Which orbitals need the T2′ condition

Example 1: [H₃C···H···CN]⁺ with H1 1.48 Å from C2 and 1.18 Å from C6 (singlet), in 6-31G

The reacting complex [H₃C···H···CN]⁺, with H1 1.48 Å from C2 and 1.18 Å from C6, in a straight line. Its nuclei are fixed at these points, in Å:
H1 0 −0.387 0
C2 0 −1.867 0
H3 0.51 −2.228 0.884
H4 −1.02 −2.228 0
H5 0.51 −2.228 −0.884
C6 0 0.793 0
N 0 1.931 0
We keep 16 electrons in 32 localized RHF/6-31G orbitals, and freeze 6 core electrons. Filled in Hartree–Fock: 1 = σ(H1–C6), 2 = σ(C2–H3), 3 = σ(C2–H4), 4 = σ(C2–H5), 5 = σ(C6–N), 6 = πx(C6–N), 7 = πz(C6–N), 8 = sp(N). Empty: 9 = σ*(H1–C6), 10 = py(C2), 11 = σ*(C2–H3), 12 = σ*(C2–H4), 13 = σ*(C2–H5), 14 = σ*(C6–N), 15 = πx*(C6–N), 16 = πz*(C6–N). Outer (empty, and beyond the valence shells): 17 = s on H1; 18–21 = s, px, py, pz on C2; 22 = s on H3; 23 = s on H4; 24 = s on H5; 25–28 = s, px, py, pz on C6; 29–32 = s, px, py, pz on N.

H is the Hamiltonian in these orbitals, defined by its integrals rounded to doubles, and E₀ is its lowest singlet energy, in this finite basis and not the continuum. Energies are in millihartree, measured from the Hartree–Fock energy, rounded to −131.94659 hartree. Hartree–Fock means the solution that our iterations reach, which need not be the lowest. Bounds are proved, rounding errors included, and other numbers are only computed. The bounds are rounded outwards, and the windows between them come from the printed numbers, as do percentages. A solve can stop short of its optimum, usually by under 0.1 millihartree, so two solves of the same program can differ slightly.

A lower bound L comes from a semidefinite program that writes H − L as a sum of squares, plus terms that vanish at this electron number and spin. The P, Q and G conditions supply the squares O†O in which O is a sum of terms a_p a_q (P), of terms a†_p a†_q (Q), or of terms a†_p a_q and a constant (G). The T2′ condition supplies (C + u)†(C + u) + (C + v)(C + v)†, whose three-body parts cancel. Here C is a sum of cubic terms a†_p a_q a_r, and u and v are sums of single annihilators. We use the doublet part of T2′, in which C has spin ½ and is a sum of terms E_pq a_r, where E_pq = a†_p↑ a_q↑ + a†_p↓ a_q↓. The dual program minimizes the energy over one- and two-electron density matrices that give the vanishing terms a zero mean and no allowed square a negative one. No real state need have these relaxed density matrices. A square's mean is a quadratic form in its coefficients, so each condition says that this form's matrix has no negative eigenvalue. To write it, we normal-order the terms with respect to Hartree–Fock, and count distinct products of spin-orbital operators as orthonormal.

An upper bound comes from a trial state, for which we try two or more choices of orbitals and starting point, suggested by a rough solve with T2′, and keep the most promising. Apart from the bound, we compute the state's second-order perturbation correction, from a random sample of its terms if there are too many to sum.

A selected-CI trial state of about 2 million determinants in localized orbitals gives E₀ ≤ −336.1, and second-order perturbation theory would lower its energy by 2.3. P, Q and G give E₀ ≥ −442.8, so the window between the bounds is 106.7 wide.

The whole T2′ matrix has rows for 32³ = 32768 index triples pqr. It gives E₀ ≥ −344.8, a window of 8.7. To see which orbitals it needs, we now allow only the triples with at least two indices in a set A, and let u and v range over all orbitals. Each round tries adding each group of orbitals to A, and keeps the change that gains most. Where two tries are the same up to symmetry, we may solve just one. We stop once we have 94% of the whole matrix's gain or 70% of its triples, or when only one group is left. A group's change in occupation is the sum of |occupation − Hartree–Fock occupation| over its orbitals.
group | orbitals | change in occupation in the trial state | in the relaxed density matrices of P, Q and G
σ(H1–C6) | 1, 9 | 0.105 | 0.169
C2–H bonds | 2–4, 11–13 | 0.150 | 0.237
σ(C6–N) | 5, 14 | 0.047 | 0.072
πx(C6–N) | 6, 15 | 0.172 | 0.284
πz(C6–N) | 7, 16 | 0.172 | 0.284
sp(N) | 8 | 0.100 | 0.221
py(C2) | 10 | 0.086 | 0.279
outer(H1) | 17 | 0.002 | 0.003
outer(C2) | 18–21 | 0.011 | 0.019
outer(H3) | 22 | 0.002 | 0.003
outer(H4) | 23 | 0.002 | 0.003
outer(H5) | 24 | 0.002 | 0.003
outer(C6) | 25–28 | 0.016 | 0.025
outer(N) | 29–32 | 0.022 | 0.031

Before trying a change, we find the lowest and the fifth-lowest eigenvalue of the enlarged T2′ matrix at the present relaxed density matrices, in thousandths. A negative eigenvalue is a violation, and any above −0.05 is shown as 0. We also find the excess pair energy: how much lower the relaxed density matrices put the mean of H's double excitations ij → ab, from occupied to empty orbitals, than the trial state does. It counts the excitations whose four indices would contain an allowed triple for the first time. We leave it out where it is negligible for every change, and altogether if the relaxed one-electron density matrix, with either none or all of the triples, is far from the trial state's.

Round 1, with A empty.
change | new triples | lowest eigenvalue | fifth | excess pair energy
σ(H1–C6) | 368 | −4.9 | −1.2 | 10.9
C2–H bonds | 3024 | −15.7 | −12.8 | 23.2
σ(C6–N) | 368 | −0.3 | 0 | 13.7
πx(C6–N) | 368 | −15.8 | −8.6 | 18.1
πz(C6–N) | 368 | −15.8 | −8.5 | 18.1
sp(N) | 94 | 0 | 0 | 7.1
py(C2) | 94 | 0 | 0 | 3.5
outer(H1) | 94 | 0 | 0 | 0.2
outer(C2) | 1408 | 0 | 0 | 1.9
outer(H3) | 94 | 0 | 0 | 0.3
outer(H4) | 94 | 0 | 0 | 0.3
outer(H5) | 94 | 0 | 0 | 0.3
outer(C6) | 1408 | −0.1 | 0 | 2.9
outer(N) | 1408 | −0.1 | 0 | 4.7
Gains (here and below, from the unrounded bounds), largest first: C2–H bonds 13.1, πx(C6–N) 2.1, πz(C6–N) 2.1, σ(H1–C6) 0.10, σ(C6–N) 0.00, sp(N) 0.00, py(C2) 0.00, outer(H1) 0.00, outer(C2) 0.00, outer(H3) 0.00, outer(H4) 0.00, outer(H5) 0.00, outer(C6) 0.00, outer(N) 0.00.
We add C2–H bonds, which allows 6³ + 3·6²·26 = 3024 triples and gives E₀ ≥ −429.7, a window of 93.6.

Round 2, with A = {2–4, 11–13}.
change | new triples | lowest eigenvalue | fifth | excess pair energy
σ(H1–C6) | 2096 | −10.0 | −5.1 | 12.8
σ(C6–N) | 2096 | −2.6 | −2.0 | 13.9
πx(C6–N) | 2096 | −16.0 | −9.9 | 18.6
πz(C6–N) | 2096 | −16.0 | −9.9 | 18.6
sp(N) | 994 | −2.7 | −2.3 | 7.6
py(C2) | 994 | −6.3 | −2.6 | 2.4
outer(H1) | 994 | −0.4 | −0.2 | 0.4
outer(C2) | 4576 | −1.9 | −1.4 | 1.1
outer(H3) | 994 | −0.7 | −0.3 | 0.1
outer(H4) | 994 | −0.7 | −0.3 | 0.1
outer(H5) | 994 | −0.7 | −0.3 | 0.1
outer(C6) | 4576 | −1.6 | −1.0 | 3.4
outer(N) | 4576 | −0.6 | −0.5 | 4.8
Gains, largest first: σ(H1–C6) 8.3, py(C2) 6.9, outer(C2) 4.2, πx(C6–N) 3.7, πz(C6–N) 3.7, sp(N) 1.2, σ(C6–N) 1.1, outer(C6) 0.92, outer(H3) 0.66, outer(H4) 0.66, outer(H5) 0.66, outer(H1) 0.34, outer(N) 0.31.
We add σ(H1–C6), which allows 8³ + 3·8²·24 = 5120 triples and gives E₀ ≥ −421.4, a window of 85.3.

Round 3, with A = {1–4, 9, 11–13}.
change | new triples | lowest eigenvalue | fifth | excess pair energy
σ(C6–N) | 2480 | −7.1 | −5.5 | 16.3
πx(C6–N) | 2480 | −15.9 | −12.6 | 17.0
πz(C6–N) | 2480 | −15.9 | −12.6 | 17.0
sp(N) | 1198 | −9.9 | −5.5 | 9.7
py(C2) | 1198 | −8.7 | −4.7 | 1.4
outer(H1) | 1198 | −0.8 | −0.3 | 0.2
outer(C2) | 5248 | −1.8 | −1.2 | 0.5
outer(H3) | 1198 | −0.9 | −0.3 | 0.0
outer(H4) | 1198 | −0.9 | −0.3 | 0.0
outer(H5) | 1198 | −0.9 | −0.3 | 0.0
outer(C6) | 5248 | −3.0 | −1.6 | 3.1
outer(N) | 5248 | −2.0 | −0.9 | 5.3
Gains, largest first: py(C2) 7.9, πx(C6–N) 7.5, πz(C6–N) 7.5, σ(C6–N) 4.6, outer(C2) 4.0, sp(N) 3.2, outer(C6) 2.5, outer(N) 1.1, outer(H1) 0.76, outer(H3) 0.74, outer(H5) 0.74, outer(H4) 0.72.
We add py(C2), which allows 9³ + 3·9²·23 = 6318 triples and gives E₀ ≥ −413.5, a window of 77.4.

Round 4, with A = {1–4, 9–13}.
change | new triples | lowest eigenvalue | fifth | excess pair energy
σ(C6–N) | 2636 | −7.9 | −6.5 | 16.3
πx(C6–N) | 2636 | −15.6 | −12.7 | 16.2
πz(C6–N) | 2636 | −15.6 | −12.7 | 16.2
sp(N) | 1282 | −11.2 | −8.4 | 9.7
outer(H1) | 1282 | −0.9 | −0.3 | 0.2
outer(C2) | 5512 | −1.5 | −1.1 | 0.5
outer(H3) | 1282 | −1.0 | −0.3 | 0.0
outer(H4) | 1282 | −1.0 | −0.3 | 0.0
outer(H5) | 1282 | −1.0 | −0.3 | 0.0
outer(C6) | 5512 | −4.1 | −1.7 | 3.4
outer(N) | 5512 | −2.7 | −1.3 | 5.2
Gains, largest first: πx(C6–N) 9.1, πz(C6–N) 9.1, σ(C6–N) 5.8, sp(N) 4.1, outer(C2) 3.6, outer(C6) 3.4, outer(N) 1.8, outer(H3) 0.77, outer(H4) 0.77, outer(H5) 0.77, outer(H1) 0.75.
We add πx(C6–N), which allows 11³ + 3·11²·21 = 8954 triples and gives E₀ ≥ −404.4, a window of 68.3.

Round 5, with A = {1–4, 6, 9–13, 15}.
change | new triples | lowest eigenvalue | fifth | excess pair energy
σ(C6–N) | 2876 | −8.8 | −5.0 | 13.0
πz(C6–N) | 2876 | −20.0 | −13.3 | 11.8
sp(N) | 1414 | −12.5 | −6.2 | 7.2
outer(H1) | 1414 | −0.9 | −0.4 | 0.2
outer(C2) | 5896 | −1.4 | −1.2 | 0.4
outer(H3) | 1414 | −1.0 | −0.3 | 0.0
outer(H4) | 1414 | −1.0 | −0.3 | 0.0
outer(H5) | 1414 | −1.0 | −0.3 | 0.0
outer(C6) | 5896 | −4.0 | −2.3 | 3.4
outer(N) | 5896 | −4.3 | −2.5 | 6.2
Gains, largest first: πz(C6–N) 17.5, σ(C6–N) 9.3, sp(N) 7.3, outer(C6) 5.9, outer(N) 5.7, outer(C2) 3.8, outer(H1) 0.91, outer(H4) 0.82, outer(H3) 0.81, outer(H5) 0.81.
We add πz(C6–N), which allows 13³ + 3·13²·19 = 11830 triples and gives E₀ ≥ −386.9, a window of 50.8.

Round 6, with A = {1–4, 6, 7, 9–13, 15, 16}.
change | new triples | lowest eigenvalue | fifth | excess pair energy
σ(C6–N) | 3020 | −8.7 | −5.4 | 11.1
sp(N) | 1498 | −8.3 | −3.9 | 5.3
outer(H1) | 1498 | −1.1 | −0.3 | 0.0
outer(C2) | 6088 | −1.3 | −1.0 | 0.3
outer(H3) | 1498 | −1.0 | −0.2 | 0.0
outer(H4) | 1498 | −1.0 | −0.2 | 0.0
outer(H5) | 1498 | −1.0 | −0.2 | 0.0
outer(C6) | 6088 | −4.5 | −1.9 | 3.6
outer(N) | 6088 | −6.0 | −2.4 | 7.0
Gains, largest first: σ(C6–N) 17.7, sp(N) 11.5, outer(N) 9.8, outer(C6) 8.0, outer(C2) 3.9, outer(H1) 1.2, outer(H3) 0.82, outer(H4) 0.82, outer(H5) 0.82.
We add σ(C6–N), which allows 15³ + 3·15²·17 = 14850 triples and gives E₀ ≥ −369.2, a window of 33.1.

Round 7, with A = {1–7, 9–16}.
change | new triples | lowest eigenvalue | fifth | excess pair energy
sp(N) | 1534 | −7.5 | −3.7 | 4.2
outer(H1) | 1534 | −1.0 | −0.2 | 0.0
outer(C2) | 6088 | −1.2 | −0.7 | 0.2
outer(H3) | 1534 | −0.9 | −0.2 | 0.0
outer(H4) | 1534 | −0.9 | −0.2 | 0.0
outer(H5) | 1534 | −0.9 | −0.2 | 0.0
outer(C6) | 6088 | −2.3 | −1.5 | 0.9
outer(N) | 6088 | −3.3 | −1.9 | 3.4
Gains, largest first: sp(N) 14.2, outer(N) 9.4, outer(C6) 6.8, outer(C2) 3.6, outer(H1) 1.0, outer(H3) 0.78, outer(H4) 0.78, outer(H5) 0.78.
We add sp(N), which allows 16³ + 3·16²·16 = 16384 triples and gives E₀ ≥ −355.0, a window of 18.9.

Round 8, with A = {1–16}.
change | new triples | lowest eigenvalue | fifth
outer(H1) | 1534 | −0.8 | −0.2
outer(C2) | 6016 | −1.1 | −0.8
outer(H3) | 1534 | −0.8 | −0.2
outer(H4) | 1534 | −0.8 | −0.2
outer(H5) | 1534 | −0.8 | −0.2
outer(C6) | 6016 | −1.5 | −0.8
outer(N) | 6016 | −1.5 | −1.1
Gains, largest first: outer(N) 4.4, outer(C6) 4.0, outer(C2) 3.1, outer(H1) 0.85, outer(H3) 0.69, outer(H4) 0.69, outer(H5) 0.69.
We add outer(N), which allows 20³ + 3·20²·12 = 22400 triples and gives E₀ ≥ −350.6, a window of 14.5.

So 68% of the triples gain 92.2 of the possible 98.0, or 94%.

Example 2: protonated hydrogen cyanide with its N–H4 bond stretched to 2.10 Å, in 6-31G*

The definitions and methods carry over from above, with every symbol now referring to this example.

Protonated hydrogen cyanide (CH₂N⁺, SMILES C#[NH+]), with its N–H4 bond stretched from 1.02 to 2.10 Å. Its nuclei are fixed at these points, in Å:
C 0 0 0.673
N 0 0 −0.46
H3 0 0 1.747
H4 0 0 −2.56
We keep 10 electrons in 30 localized RHF/6-31G* orbitals, and freeze 4 core electrons. Filled in Hartree–Fock: 1 = σ(C–N), 2 = πx(C–N), 3 = πy(C–N), 4 = σ(C–H3), 5 = sp(N). Empty: 6 = σ*(C–N), 7 = πx*(C–N), 8 = πy*(C–N), 9 = σ*(C–H3), 10 = s(H4). Outer (empty, and beyond the valence shells): 11–19 = s, px, py, pz, dxy, dyz, dz², dxz, dx²−y² on C; 20–28 = s, px, py, pz, dxy, dyz, dz², dxz, dx²−y² on N; 29 = s on H3; 30 = s on H4.

Energies are in millihartree, measured from the Hartree–Fock energy, rounded to −92.96874 hartree.

A selected-CI trial state of about 1 million determinants in natural orbitals gives E₀ ≤ −312.5, and second-order perturbation theory would lower its energy by 1.0. P, Q and G give E₀ ≥ −382.3, so the window between the bounds is 69.8 wide.

The whole T2′ matrix has rows for 30³ = 27000 index triples pqr. It gives E₀ ≥ −316.2, a window of 3.7. To see which orbitals it needs, we now allow only the triples with all three indices in a set A, and let u and v range over all orbitals. Each round tries adding each group of orbitals to A, and also loosening the rule so that a triple needs one index fewer in A, and keeps the change that gains most per new triple.
group | orbitals | change in occupation in the trial state | in the relaxed density matrices of P, Q and G
σ(C–N) | 1, 6 | 0.047 | 0.061
π(C–N) | 2, 3, 7, 8 | 0.315 | 0.452
σ(C–H3) | 4, 9 | 0.054 | 0.075
sp(N) | 5 | 0.101 | 0.130
s(H4) | 10 | 0.082 | 0.140
outer(C) | 11–19 | 0.026 | 0.035
outer(N) | 20–28 | 0.043 | 0.057
outer(H3) | 29 | 0.002 | 0.002
outer(H4) | 30 | 0.001 | 0.001

We start with π(C–N) and sp(N), where the trial state changes the occupations most. That allows 5³ = 125 triples and gives E₀ ≥ −382.2, a window of 69.7.

Round 1, with A = {2, 3, 5, 7, 8}.
change | new triples | lowest eigenvalue | fifth | excess pair energy
σ(C–N) | 218 | −7.1 | −2.9 | 12.0
σ(C–H3) | 218 | −4.5 | −2.3 | 8.0
s(H4) | 91 | −5.6 | −3.0 | 2.6
outer(C) | 2619 | −1.8 | −0.8 | 5.9
outer(N) | 2619 | −4.7 | −1.8 | 13.7
outer(H3) | 91 | −0.2 | 0 | 0.1
outer(H4) | 91 | −0.2 | 0 | 0.0
looser rule | 1875 | −12.4 | −8.2 | 23.9
Gains (here and below, from the unrounded bounds), largest first: looser rule 7.9, outer(N) 2.3, σ(C–N) 1.3, σ(C–H3) 0.61, outer(C) 0.42, s(H4) 0.34, outer(H3) 0.01, outer(H4) 0.00.
We add σ(C–N), which allows 7³ = 343 triples and gives E₀ ≥ −380.9, a window of 68.4.

Round 2, with A = {1–3, 5–8}.
change | new triples | lowest eigenvalue | fifth | excess pair energy
σ(C–H3) | 386 | −9.9 | −6.0 | 7.5
s(H4) | 169 | −7.4 | −3.9 | 2.7
outer(C) | 3753 | −3.0 | −1.6 | 11.5
outer(N) | 3753 | −6.2 | −2.9 | 19.2
outer(H3) | 169 | −0.1 | 0 | 0.0
outer(H4) | 169 | −0.1 | 0 | 0.0
looser rule | 3381 | −12.7 | −8.8 | 29.6
Gains, largest first: looser rule 30.3, outer(N) 12.1, σ(C–H3) 3.3, outer(C) 3.2, s(H4) 1.5, outer(H3) 0.04, outer(H4) 0.02.
We loosen the rule to at least two indices in A, which allows 7³ + 3·7²·23 = 3724 triples and gives E₀ ≥ −350.6, a window of 38.1.

Round 3, with A = {1–3, 5–8}.
change | new triples | lowest eigenvalue | fifth | excess pair energy
σ(C–H3) | 2108 | −8.7 | −4.7 | 9.7
s(H4) | 1012 | −5.2 | −1.8 | 0.2
outer(C) | 11124 | −5.3 | −2.3 | 5.9
outer(N) | 11124 | −4.8 | −2.1 | 2.3
outer(H3) | 1012 | −0.7 | −0.4 | 0.2
outer(H4) | 1012 | −0.4 | −0.2 | 0.0
looser rule | 11109 | −10.8 | −6.8 | 6.1
Gains, largest first: looser rule 27.3, σ(C–H3) 20.3, outer(C) 15.0, outer(N) 13.3, s(H4) 5.2, outer(H4) 0.94, outer(H3) 0.76.
We add σ(C–H3), which allows 9³ + 3·9²·21 = 5832 triples and gives E₀ ≥ −330.3, a window of 17.8.

Round 4, with A = {1–9}.
change | new triples | lowest eigenvalue | fifth
s(H4) | 1168 | −4.7 | −1.4
outer(C) | 11664 | −2.4 | −0.8
outer(N) | 11664 | −3.6 | −1.7
outer(H3) | 1168 | −0.7 | −0.1
outer(H4) | 1168 | −0.3 | −0.2
looser rule | 11907 | −6.7 | −2.2
Gains, largest first: looser rule 13.2, outer(N) 9.9, outer(C) 7.3, s(H4) 4.6, outer(H4) 0.96, outer(H3) 0.69.
We add s(H4), which allows 10³ + 3·10²·20 = 7000 triples and gives E₀ ≥ −325.7, a window of 13.2.

Round 5, with A = {1–10}.
change | new triples | lowest eigenvalue | fifth
outer(C) | 11772 | −2.0 | −0.7
outer(N) | 11772 | −2.6 | −0.8
outer(H3) | 1228 | −0.6 | −0.1
outer(H4) | 1228 | −0.1 | 0
looser rule | 12000 | −2.9 | −1.4
Gains, largest first: looser rule 9.0, outer(N) 7.1, outer(C) 6.5, outer(H3) 0.68, outer(H4) 0.04.
We loosen the rule to at least one index in A, which allows 30³ − 20³ = 19000 triples and gives E₀ ≥ −316.7, a window of 4.2.

So 70% of the triples gain 65.6 of the possible 66.1, or 99%.

Example 3: the molecule CH₅NOS (SMILES NCSO) with its H5–N–C–S dihedral at 180°, in the valence orbitals of 6-31G

The definitions and methods carry over from above, with every symbol now referring to this example.

The molecule CH₅NOS (SMILES NCSO), turned about its N–C bond so that the dihedral H5–N–C–S is 180° (from 64°). Its nuclei are fixed at these points, in Å:
N 0.135 1.669 0.789
C 0.844 0.756 −0.027
S 0.171 −0.984 −0.026
O −1.342 −0.66 −0.64
H5 0.538 2.598 0.755
H6 0.12 1.358 1.754
H7 1.873 0.642 0.311
H8 0.824 1.091 −1.065
H9 −1.367 −0.891 −1.575
We keep 26 electrons in 21 localized RHF/6-31G valence orbitals, freeze 16 core electrons and leave out everything beyond the span of the intrinsic atomic orbitals (built on a minimal ANO-RCC basis). Filled in Hartree–Fock: 1 = sp(N), 2 = σ(N–C), 3 = σ(N–H5), 4 = σ(N–H6), 5 = σ(C–S), 6 = σ(C–H7), 7 = σ(C–H8), 8 = s(S), 9 = p(S), 10 = σ(S–O), 11 = sp(O), 12 = p(O), 13 = σ(O–H9). Empty: 14 = σ*(N–C), 15 = σ*(N–H5), 16 = σ*(N–H6), 17 = σ*(C–S), 18 = σ*(C–H7), 19 = σ*(C–H8), 20 = σ*(S–O), 21 = σ*(O–H9).

Energies are in millihartree, measured from the Hartree–Fock energy, rounded to −567.42629 hartree.

A selected-CI trial state of about 1.9 million determinants in localized orbitals gives E₀ ≤ −196.8, and second-order perturbation theory would lower its energy by 0.11. P, Q and G give E₀ ≥ −250.1, so the window between the bounds is 53.3 wide.

The whole T2′ matrix has rows for 21³ = 9261 index triples pqr. It gives E₀ ≥ −198.3, a window of 1.5. To see which orbitals it needs, we now allow only the triples with at least two indices in a set A, and let u and v range over all orbitals. Each round tries adding each group of orbitals to A, and also loosening the rule so that a triple needs one index fewer in A, and keeps the change that gains most per new triple.
group | orbitals | change in occupation in the trial state | in the relaxed density matrices of P, Q and G
sp(N) | 1 | 0.006 | 0.021
σ(N–C) | 2, 14 | 0.050 | 0.067
σ(N–H5) | 3, 15 | 0.046 | 0.058
σ(N–H6) | 4, 16 | 0.046 | 0.058
σ(C–S) | 5, 17 | 0.077 | 0.102
σ(C–H7) | 6, 18 | 0.047 | 0.064
σ(C–H8) | 7, 19 | 0.047 | 0.064
filled(S) | 8, 9 | 0.013 | 0.023
σ(S–O) | 10, 20 | 0.077 | 0.102
filled(O) | 11, 12 | 0.011 | 0.018
σ(O–H9) | 13, 21 | 0.046 | 0.054

Round 1, with A empty.
change | new triples | lowest eigenvalue | fifth | excess pair energy
sp(N) | 61 | 0 | 0 | 1.5
σ(N–C) | 236 | −4.2 | −3.2 | 10.0
σ(N–H5) | 236 | −4.9 | −2.9 | 4.6
σ(N–H6) | 236 | −4.1 | −2.8 | 4.4
σ(C–S) | 236 | −4.6 | −1.9 | 7.5
σ(C–H7) | 236 | −5.6 | −2.9 | 5.8
σ(C–H8) | 236 | −5.4 | −3.4 | 5.5
filled(S) | 236 | −0.3 | 0 | 2.1
σ(S–O) | 236 | −1.7 | 0 | 5.0
filled(O) | 236 | 0 | 0 | 1.1
σ(O–H9) | 236 | −4.3 | −1.2 | 3.0
Gains (here and below, from the unrounded bounds), largest first: σ(C–H8) 1.8, σ(C–H7) 1.7, σ(N–C) 1.2, σ(N–H5) 1.2, σ(N–H6) 1.2, σ(C–S) 0.38, σ(O–H9) 0.37, σ(S–O) 0.06, sp(N) 0.00, filled(S) 0.00, filled(O) 0.00.
We add σ(C–H8), which allows 2³ + 3·2²·19 = 236 triples and gives E₀ ≥ −248.3, a window of 51.5.

Round 2, with A = {7, 19}.
change | new triples | lowest eigenvalue | fifth | excess pair energy
sp(N) | 277 | −2.8 | −1.7 | 2.3
σ(N–C) | 644 | −9.9 | −7.6 | 15.3
σ(N–H5) | 644 | −6.0 | −4.2 | 5.4
σ(N–H6) | 644 | −8.4 | −5.2 | 5.9
σ(C–S) | 644 | −9.1 | −6.8 | 13.2
σ(C–H7) | 644 | −10.9 | −8.6 | 11.5
filled(S) | 644 | −2.5 | −1.5 | 2.7
σ(S–O) | 644 | −5.1 | −2.7 | 5.8
filled(O) | 644 | −1.8 | −0.7 | 1.3
σ(O–H9) | 644 | −4.8 | −2.1 | 3.1
looser rule | 2166 | −14.7 | −9.5 | 9.9
Gains, largest first: looser rule 9.8, σ(C–H7) 7.0, σ(N–C) 6.5, σ(C–S) 5.0, σ(N–H6) 2.7, σ(N–H5) 2.3, σ(S–O) 0.76, σ(O–H9) 0.57, filled(S) 0.55, sp(N) 0.49, filled(O) 0.19.
We add σ(C–H7), which allows 4³ + 3·4²·17 = 880 triples and gives E₀ ≥ −241.4, a window of 44.6.

Round 3, with A = {6, 7, 18, 19}.
change | new triples | lowest eigenvalue | fifth | excess pair energy
sp(N) | 445 | −4.2 | −2.7 | 3.6
σ(N–C) | 956 | −7.7 | −6.7 | 10.1
σ(N–H5) | 956 | −6.9 | −5.3 | 5.8
σ(N–H6) | 956 | −8.8 | −5.6 | 6.1
σ(C–S) | 956 | −7.4 | −5.9 | 8.8
filled(S) | 956 | −2.5 | −1.7 | 3.0
σ(S–O) | 956 | −6.0 | −4.6 | 6.8
filled(O) | 956 | −3.0 | −1.3 | 1.6
σ(O–H9) | 956 | −7.4 | −4.8 | 3.2
looser rule | 3468 | −14.2 | −9.6 | 8.0
Gains, largest first: looser rule 12.8, σ(N–C) 8.0, σ(C–S) 6.7, σ(N–H6) 4.1, σ(N–H5) 3.7, σ(S–O) 2.0, sp(N) 1.7, filled(S) 1.1, σ(O–H9) 0.84, filled(O) 0.54.
We add σ(N–C), which allows 6³ + 3·6²·15 = 1836 triples and gives E₀ ≥ −233.3, a window of 36.5.

Round 4, with A = {2, 6, 7, 14, 18, 19}.
change | new triples | lowest eigenvalue | fifth | excess pair energy
sp(N) | 565 | −4.1 | −3.2 | 5.2
σ(N–H5) | 1172 | −9.0 | −7.9 | 8.7
σ(N–H6) | 1172 | −9.1 | −7.9 | 8.4
σ(C–S) | 1172 | −7.9 | −5.7 | 7.1
filled(S) | 1172 | −2.5 | −2.1 | 3.5
σ(S–O) | 1172 | −6.4 | −5.2 | 6.5
filled(O) | 1172 | −2.5 | −1.5 | 1.7
σ(O–H9) | 1172 | −9.0 | −3.9 | 3.2
looser rule | 4050 | −13.6 | −9.9 | 9.8
Gains, largest first: looser rule 16.0, σ(N–H5) 8.1, σ(N–H6) 7.8, σ(C–S) 7.8, sp(N) 3.1, σ(S–O) 2.6, filled(S) 2.1, σ(O–H9) 1.1, filled(O) 0.95.
We add σ(N–H5), which allows 8³ + 3·8²·13 = 3008 triples and gives E₀ ≥ −225.2, a window of 28.4.

Round 5, with A = {2, 3, 6, 7, 14, 15, 18, 19}.
change | new triples | lowest eigenvalue | fifth | excess pair energy
sp(N) | 637 | −2.5 | −1.8 | 1.3
σ(N–H6) | 1292 | −7.0 | −5.2 | 3.3
σ(C–S) | 1292 | −7.9 | −4.9 | 5.9
filled(S) | 1292 | −2.9 | −2.1 | 3.5
σ(S–O) | 1292 | −7.3 | −5.1 | 6.5
filled(O) | 1292 | −2.6 | −1.5 | 1.7
σ(O–H9) | 1292 | −8.9 | −3.7 | 3.2
looser rule | 4056 | −11.5 | −7.5 | 4.5
Gains, largest first: looser rule 14.5, σ(C–S) 8.3, σ(N–H6) 7.5, sp(N) 3.3, σ(S–O) 2.9, filled(S) 2.3, σ(O–H9) 1.3, filled(O) 1.1.
We add σ(C–S), which allows 10³ + 3·10²·11 = 4300 triples and gives E₀ ≥ −216.9, a window of 20.1.

Round 6, with A = {2, 3, 5–7, 14, 15, 17–19}.
change | new triples | lowest eigenvalue | fifth | excess pair energy
sp(N) | 661 | −2.4 | −1.5 | 0.9
σ(N–H6) | 1316 | −6.3 | −3.7 | 2.4
filled(S) | 1316 | −2.4 | −1.9 | 1.6
σ(S–O) | 1316 | −6.3 | −4.3 | 4.4
filled(O) | 1316 | −2.3 | −1.7 | 2.2
σ(O–H9) | 1316 | −8.5 | −4.0 | 3.2
looser rule | 3630 | −8.0 | −4.9 | 2.7
Gains, largest first: looser rule 11.2, σ(N–H6) 7.4, σ(S–O) 4.8, sp(N) 3.0, filled(S) 2.5, σ(O–H9) 2.0, filled(O) 1.5.
We add σ(N–H6), which allows 12³ + 3·12²·9 = 5616 triples and gives E₀ ≥ −209.5, a window of 12.7.

Round 7, with A = {2–7, 14–19}.
change | new triples | lowest eigenvalue | fifth | excess pair energy
sp(N) | 637 | −1.3 | −0.6 | 0.1
filled(S) | 1244 | −2.1 | −1.6 | 1.4
σ(S–O) | 1244 | −5.4 | −3.6 | 4.2
filled(O) | 1244 | −2.2 | −1.6 | 2.1
σ(O–H9) | 1244 | −8.3 | −4.0 | 3.1
looser rule | 2916 | −7.1 | −4.1 | 1.9
Gains, largest first: looser rule 5.6, σ(S–O) 4.6, filled(S) 2.2, σ(O–H9) 2.0, sp(N) 1.6, filled(O) 1.5.
We add σ(S–O), which allows 14³ + 3·14²·7 = 6860 triples and gives E₀ ≥ −205.0, a window of 8.2.

So 74% of the triples gain 45.1 of the possible 51.8, or 87%.